Half molecule, half atom: a lower bound for masses 1, 0.8 and 1/4 and charges −1, −1 and 2

In the 3D continuum (ħ = 1), three particles with masses 1, 0.8 and 1/4 and charges −1, −1 and 2 have
H = p₁²/2 + 5p₂²/8 + 2p₃² + 1/r₁₂ − 2/r₁₃ − 2/r₂₃.
E is the bottom of the spectrum at zero total momentum.

Final and intermediate bounds are rounded outwards (lower ones down, upper ones up), with their coefficients and those of P rounded in the safe direction. Gaps come from the printed bounds.

1. The split. H is the sum of a molecule with 1 and 2 fixed and an atom with 3 fixed, so E is at least the sum of their lowest energies:
H′ = 2p₃² + 1.52(0.65/r₁₂ − 1/r₁₃ − 1/r₂₃),
H″ = p₁²/2 + 5p₂²/8 + 0.012/r₁₂ − 0.48/r₁₃ − 0.48/r₂₃.
By scaling, H′ is at least (1/4)·1.52² times the least value of ε + 0.65/R, where ε is the lowest level of h = −∇²/2 − 1/r₁ − 1/r₂ with centres R apart.

2. The molecule at a few distances. Put ξ = (r₁ + r₂)/R, η = (r₂ − r₁)/R, x = η² and ψ = (ξ + c)^σ·e^(−pξ)P(x), with σ = 2R/(2p) − 1. Then hψ/ψ + 2p²/R² = (GP/P − f)/(2r₁r₂), where y = 1/(ξ + c),
f = σ[2pc + σ + 1 − 2(p(c² − 1) + cσ)y + (σ − 1)(c² − 1)y²] and GP = (1 − x)(p²P − 2P′ − 4xP″) + 4xP′.
By Barta's inequality, P > 0 and GP ≥ P·max f prove that h is at least −2p²/R². P comes from the power series, and a polynomial is nonnegative on [0, 1] if its coefficients' running sums are.
R = 0.93, p = 0.805: σ = 1.86/1.61 − 1 ≈ 0.15528, and c = 0.93 gives f ≤ 0.4119 − 0.0110y + 0.0178y² ≤ 0.4119 for 0 < y ≤ 1/1.93. P = 1 + 0.118x has GP − 0.4119P = 0.000125 + 0.08783775x − 0.07646695x² ≥ 0. So R²ε ≥ −1.29605.
R = 2, p = 1.49: σ = 4/2.98 − 1 ≈ 0.34228, and c = 0.9 gives f ≤ 1.378 − 0.017y + 0.043y² ≤ 1.381 for 0 < y ≤ 1/1.9. P = 1 + 0.41x + 0.05x² has GP − 1.381P = 0.0191 − 0.016069x + 0.131714x² − 0.111005x³ ≥ 0. So R²ε ≥ −4.4402.
R = 3.6, p = 2.35: σ = 7.2/4.7 − 1 ≈ 0.53191, and c = 0.9 gives f ≤ 3.065 − 0.034y + 0.048y² ≤ 3.065 for 0 < y ≤ 1/1.9. P = 1 + 1.22x + 0.4x² has GP − 3.065P = 0.0175 − 0.00435x + 2.24555x² − 2.209x³ ≥ 0. So R²ε ≥ −11.045.

3. Between them. R²ε is concave, since in units of R the operator R²h is linear in R. So it lies above its chords, and for U = ε + 0.65/R:
R ≤ 0.57: the united atom gives R²ε ≥ −2R², and U ≥ −0.860.
0.57 to 0.93: R²ε ≥ 0.373 − 1.796R, so U ≥ 0.373/R² − 1.146/R ≥ −0.881, with the minimum at R ≈ 0.651.
0.93 to 2: R²ε ≥ 1.437 − 2.939R, so U ≥ 1.437/R² − 2.289/R ≥ −0.912, with the minimum at R ≈ 1.26.
2 to 3.6: R²ε ≥ 3.815 − 4.128R, so U ≥ 3.815/R² − 3.478/R ≥ −0.793, with the minimum at R ≈ 2.19.
R ≥ 3.6: ε rises with R (Lieb and Simon), so U ≥ −11.045/3.6² ≥ −0.853.
So H′ ≥ −(1/4)·1.52²·0.912 ≥ −0.5268.

4. The atom. Without 0.012/r₁₂ the ground state is exp(−0.48r₁₃ − 0.384r₂₃), at −0.1152 − 0.09216 = −0.20736, and the next level is 0.06912 higher. The bare ground state has ⟨r₁₂⟩ = 3/0.96 + 3/0.768 − (3·0.48² + 7·0.48·0.384 + 3·0.384²)/(2·0.864³) ≤ 5.153, so by Cauchy–Schwarz 0.012/r₁₂ is at least 0.012/5.153 times its projector. That lifts this one state and leaves the next level where it is.
H″ ≥ −0.20736 + min(0.012/5.153, 0.06912) ≥ −0.2051. Together, E ≥ −0.5268 − 0.2051 = −0.7319.

5. Bazley's bound on the whole of H. With p₃² dropped, the bare state exp(−2r₁₃ − 1.6r₂₃) has ⟨r₁₂⟩ ≤ 1.237, and the same projection gives E ≥ −3.6 + min(1/1.237, 1.2) ≥ −2.7916.

6. A trial state. Any state's mean energy bounds E from above. Put r₁₂ = x + y, r₁₃ = x + z, r₂₃ = y + z, with volume r₁₂r₁₃r₂₃ dx dy dz. For the weight exp(−αx − βy − γz), let Π = αβγ. In units of 1/Π³, the overlap (the integral of 1) is 2(α + β + γ)(αβ + αγ + βγ) − 4Π, and the integral of 1/r₁₂ is 2α²β² + (α + β + γ)Π. By parts, ψ = e^(−F) has ⟨p²⟩ = ⟨∇²F⟩/2. Take ψ = exp(−r₁₂/2 − 3r₁₃/2 − 3r₂₃/2).
ψ² has (α, β, γ) = (4, 4, 6), Π = 96 and overlap 2·14·64 − 4·96 = 1408. 1/r₁₂ gives 2·16² + 1344 = 1856, 1/r₁₃ gives 2·24² + 1344 = 2496 and 1/r₂₃ gives 2·24² + 1344 = 2496.
Then p₁² gives (1/2)·1856 + (3/2)·2496 = 4672, p₂² gives (1/2)·1856 + (3/2)·2496 = 4672 and p₃² gives (3/2)·2496 + (3/2)·2496 = 7488. The kinetic energy is (1/2)·4672 + (5/8)·4672 + 2·7488 = 20232 and the net attraction is −1856 + 2·2496 + 2·2496 = 8128.
Multiplying the exponents by λ gives ⟨H⟩ ≤ 14.370λ² − 5.7727λ. At λ ≈ 0.2009, E ≤ −5.7727²/(4·14.370) ≤ −0.5797.

Result: −0.7319 ≤ E ≤ −0.5797. Relative to the trial state's total binding, 0.5797, the gaps are 26.3% (molecule plus atom) and 382% (Bazley). A large basis gives −0.6086 (uncertified), 0.1233 above the lower bound and 0.0289 below the upper.

Second case. Three particles with masses 1, 0.8 and 1/4 and charges −1, −1 and 4 have
H = p₁²/2 + 5p₂²/8 + 2p₃² + 1/r₁₂ − 4/r₁₃ − 4/r₂₃.

1. The split.
H′ = 2p₃² + 2.8(0.35/r₁₂ − 1/r₁₃ − 1/r₂₃),
H″ = p₁²/2 + 5p₂²/8 + 1/(50r₁₂) − 1.2/r₁₃ − 1.2/r₂₃.
By scaling, H′ is at least (1/4)·2.8² times the least value of ε + 0.35/R, where ε is the lowest level of h = −∇²/2 − 1/r₁ − 1/r₂ with centres R apart.

2. The molecule at a few distances.
R = 0.61, p = 0.558: σ = 1.22/1.116 − 1 ≈ 0.093190, and c = 0.94 gives f ≤ 0.1997 − 0.0042y + 0.0099y² ≤ 0.2002 for 0 < y ≤ 1/1.94. P = 1 + 0.055x has GP − 0.2002P = 0.001164 + 0.02475002x − 0.01712502x² ≥ 0. So R²ε ≥ −0.622728.
R = 0.8, p = 0.708: σ = 1.6/1.416 − 1 ≈ 0.12994, and c = 0.93 gives f ≤ 0.3180 − 0.0065y + 0.0153y² ≤ 0.3188 for 0 < y ≤ 1/1.93. P = 1 + 0.09x has GP − 0.3188P = 0.002464 + 0.05515776x − 0.04511376x² ≥ 0. So R²ε ≥ −1.002528.
R = 1.3, p = 1.07: σ = 2.6/2.14 − 1 ≈ 0.21495, and c = 0.9 gives f ≤ 0.676 + 0.005y + 0.033y² ≤ 0.688 for 0 < y ≤ 1/1.9. P = 1 + 0.22x has GP − 0.688P = 0.0169 + 0.275618x − 0.251878x² ≥ 0. So R²ε ≥ −2.2898.
R = 2, p = 1.49: σ = 4/2.98 − 1 ≈ 0.34228, and c = 0.9 gives f ≤ 1.378 − 0.017y + 0.043y² ≤ 1.381 for 0 < y ≤ 1/1.9. P = 1 + 0.41x + 0.05x² has GP − 1.381P = 0.0191 − 0.016069x + 0.131714x² − 0.111005x³ ≥ 0. So R²ε ≥ −4.4402.

3. Between them. R²ε is concave, since in units of R the operator R²h is linear in R. So it lies above its chords, and for U = ε + 0.35/R:
R ≤ 0.42: the united atom gives R²ε ≥ −2R², and U ≥ −1.167.
0.42 to 0.61: R²ε ≥ 0.244 − 1.421R, so U ≥ 0.244/R² − 1.071/R ≥ −1.176, with the minimum at R ≈ 0.456.
0.61 to 0.8: R²ε ≥ 0.596 − 1.999R, so U ≥ 0.596/R² − 1.649/R ≥ −1.141, with the minimum at R ≈ 0.723.
0.8 to 1.3: R²ε ≥ 1.057 − 2.575R, so U ≥ 1.057/R² − 2.225/R ≥ −1.171, with the minimum at R ≈ 0.950.
1.3 to 2: R²ε ≥ 1.703 − 3.072R, so U ≥ 1.703/R² − 2.722/R ≥ −1.087, with the minimum at R = 1.3.
R ≥ 2: ε rises with R (Lieb and Simon), so U ≥ −4.4402/2² ≥ −1.111.
So H′ ≥ −(1/4)·2.8²·1.176 ≥ −2.305.

4. The atom. Without 1/(50r₁₂) the ground state is exp(−1.2r₁₃ − 0.96r₂₃), at −0.72 − 0.576 = −1.296, and the next level is 0.432 higher. The bare ground state has ⟨r₁₂⟩ = 3/2.4 + 3/1.92 − (3·1.2² + 7·1.2·0.96 + 3·0.96²)/(2·2.16³) ≤ 2.061, so by Cauchy–Schwarz 1/(50r₁₂) is at least 0.02/2.061 times its projector.
H″ ≥ −1.296 + min(0.02/2.061, 0.432) ≥ −1.287. Together, E ≥ −2.305 − 1.287 = −3.592.

5. Bazley's bound on the whole of H. With p₃² dropped, the bare state exp(−4r₁₃ − 3.2r₂₃) has ⟨r₁₂⟩ ≤ 0.6183, and the same projection gives E ≥ −14.4 + min(1/0.6183, 4.8) ≥ −12.783.

6. A trial state. Take ψ = exp(−r₁₂/2 − r₁₃ − r₂₃).
ψ² has (α, β, γ) = (3, 3, 4), Π = 36 and overlap 2·10·33 − 4·36 = 516. 1/r₁₂ gives 2·9² + 360 = 522, 1/r₁₃ gives 2·12² + 360 = 648 and 1/r₂₃ gives 2·12² + 360 = 648.
Then p₁² gives (1/2)·522 + 648 = 909, p₂² gives (1/2)·522 + 648 = 909 and p₃² gives 648 + 648 = 1296. The kinetic energy is (1/2)·909 + (5/8)·909 + 2·1296 = 28917/8 and the net attraction is −522 + 4·648 + 4·648 = 4662.
Multiplying the exponents by λ gives ⟨H⟩ ≤ 7.0051λ² − 9.0348λ. At λ ≈ 0.6449, E ≤ −9.0348²/(4·7.0051) ≤ −2.913.

Result: −3.592 ≤ E ≤ −2.913. Relative to the trial state's total binding, 2.913, the gaps are 23.3% (molecule plus atom) and 339% (Bazley). A large basis gives −2.998 (uncertified).